Relaxation rate of a birth–death process with self-repressed production

A count n = 0, 1, 2, … rises by one at rate b(n) = 0.25n + 40/(n + 6) (division + self-repressed production) and falls by one at rate d(n) = n (decay). Bound the generator's gap Δ, with no cut-off on n.

Bounds are rounded outwards (lower ones down, upper ones up), and the constant B in Hardy's inequality is rounded up. Percentages come from the printed bounds.

For any observable f, the differences f(n+1) − f(n) decay under a tridiagonal matrix whose row n is −d(n), a(n) = b(n) + d(n+1), −b(n+1). Constants drop out, so its lowest level is Δ. A positive trial vector with successive ratios v(n) gives Chen's Barta-type bound Δ ≥ inf κ(n), κ = a(n) − d(n)/v(n−1) − b(n+1)v(n).
With v = 1, κ = (3n² + 39n + 286)/[4(n + 6)(n + 7)], and runs 143/84, 41/28, 47/36, 43/36, 49/44, 1.05, …. Its infimum is the limit n → ∞, so Δ ≥ 3/4.
With v = 21/20, κ = (59n³ + 2006n² + 15225n + 99078)/[1680(n + 6)(n + 7)], and runs 1.404, 1.237, 1.141, 1.087, 1.060, 1.049, 1.051, 1.060, …. Its least value is at n = 5, so Δ ≥ 1.04.

From π(n+1)/π(n) = b(n)/d(n+1), the equilibrium π runs 0.0039, 0.0260, 0.0776, 0.1423, 0.1848, 0.1848, 0.1505, 0.1039, 0.0627, 0.0338, 0.0166, 0.0076, 0.0032, …, with median 5. Hardy's inequality gives Δ ≥ 1/(4B), where B is the largest product of a tail's probability and the resistance Σ1/(πb) between it and the median. From the unrounded π, the largest on each side are 0.2499 × 2.435 for n ≤ 3 and 0.2300 × 2.482 for n ≥ 7. So Δ ≥ 1/(4 × 0.609) ≥ 0.410.

To force κ ≥ x, take p(n) = b(n+1)v(n) from the pivots p(n) = a(n) − x − b(n)d(n)/p(n−1):
n | b | d | a | p at x = 1.07, rounded down | at 1.08, up
0 | 20/3 | 0 | 23/3 | 6.596 | 6.587
1 | 167/28 | 1 | 223/28 | 5.99 | 5.979
2 | 5.5 | 2 | 8.5 | 5.593 | 5.581
3 | 187/36 | 3 | 331/36 | 5.338 | 5.323
4 | 5 | 4 | 10 | 5.183 | 5.163
5 | 215/44 | 5 | 479/44 | 5.102 | 5.075
6 | 29/6 | 6 | 71/6 | 5.079 | 5.04
7 | 251/52 | 7 | 667/52 | 5.104 | 5.043
8 | 34/7 | 8 | 97/7 | 5.174 | 5.072
9 | 59/12 | 9 | 179/12 | 5.294 | 5.113
10 | 5 | 10 | 16 | 5.485 | 5.142
11 | 347/68 | 11 | 1163/68 | 5.799 | 5.107
12 | 47/9 | 12 | 164/9 | 6.345 | 4.872
13 | 407/76 | 13 | 1471/76 | 7.313 | 3.986
14 | 5.5 | 14 | 20.5 | – | 0.1024
15 | 475/84 | 15 | 1819/84 | – | −807.7
As p(13) ≥ (5/4)b(14), continue with v = 5/4. Then κ(14 + j) − 1.07 ≥ (55j³ + 2872j² + 44397j + 195140)/[400(j + 20)(j + 21)] ≥ 0, so Δ ≥ 1.07. The pivot −807.7 shows that a finite block has a level at or below 1.08, so Δ ≤ 1.08.

The same two tests, with x optimized:
pivots kept | tail v | Δ ≥ | Δ ≤ | width over the best upper bound | seconds
3 | 21/20 | 1.049 | 3.95 | 270% | 0.1
6 | 21/20 | 1.050 | 1.92 | 81% | 0.09
9 | 21/20 | 1.0713 | 1.28 | 19% | 0.1
13 | 21/20 | 1.07538 | 1.093 | 1.6% | 0.09
16 | 21/20 | 1.07597 | 1.0775 | 0.14% | 0.1
19 | 21/20 | 1.07603 | 1.07613 | 0.0093% | 0.09
22 | 51/50 | 1.07604 | 1.07605 | <0.001% | 0.1

So 1.07604 ≤ Δ ≤ 1.07605, a width of under 0.001% of the upper bound. Hardy reaches 38% of that bound, and v = 21/20 reaches 97%. The test function n has ⟨b⟩/Var n ≈ 5.02/4.64, about 1.01 times that bound (uncertified).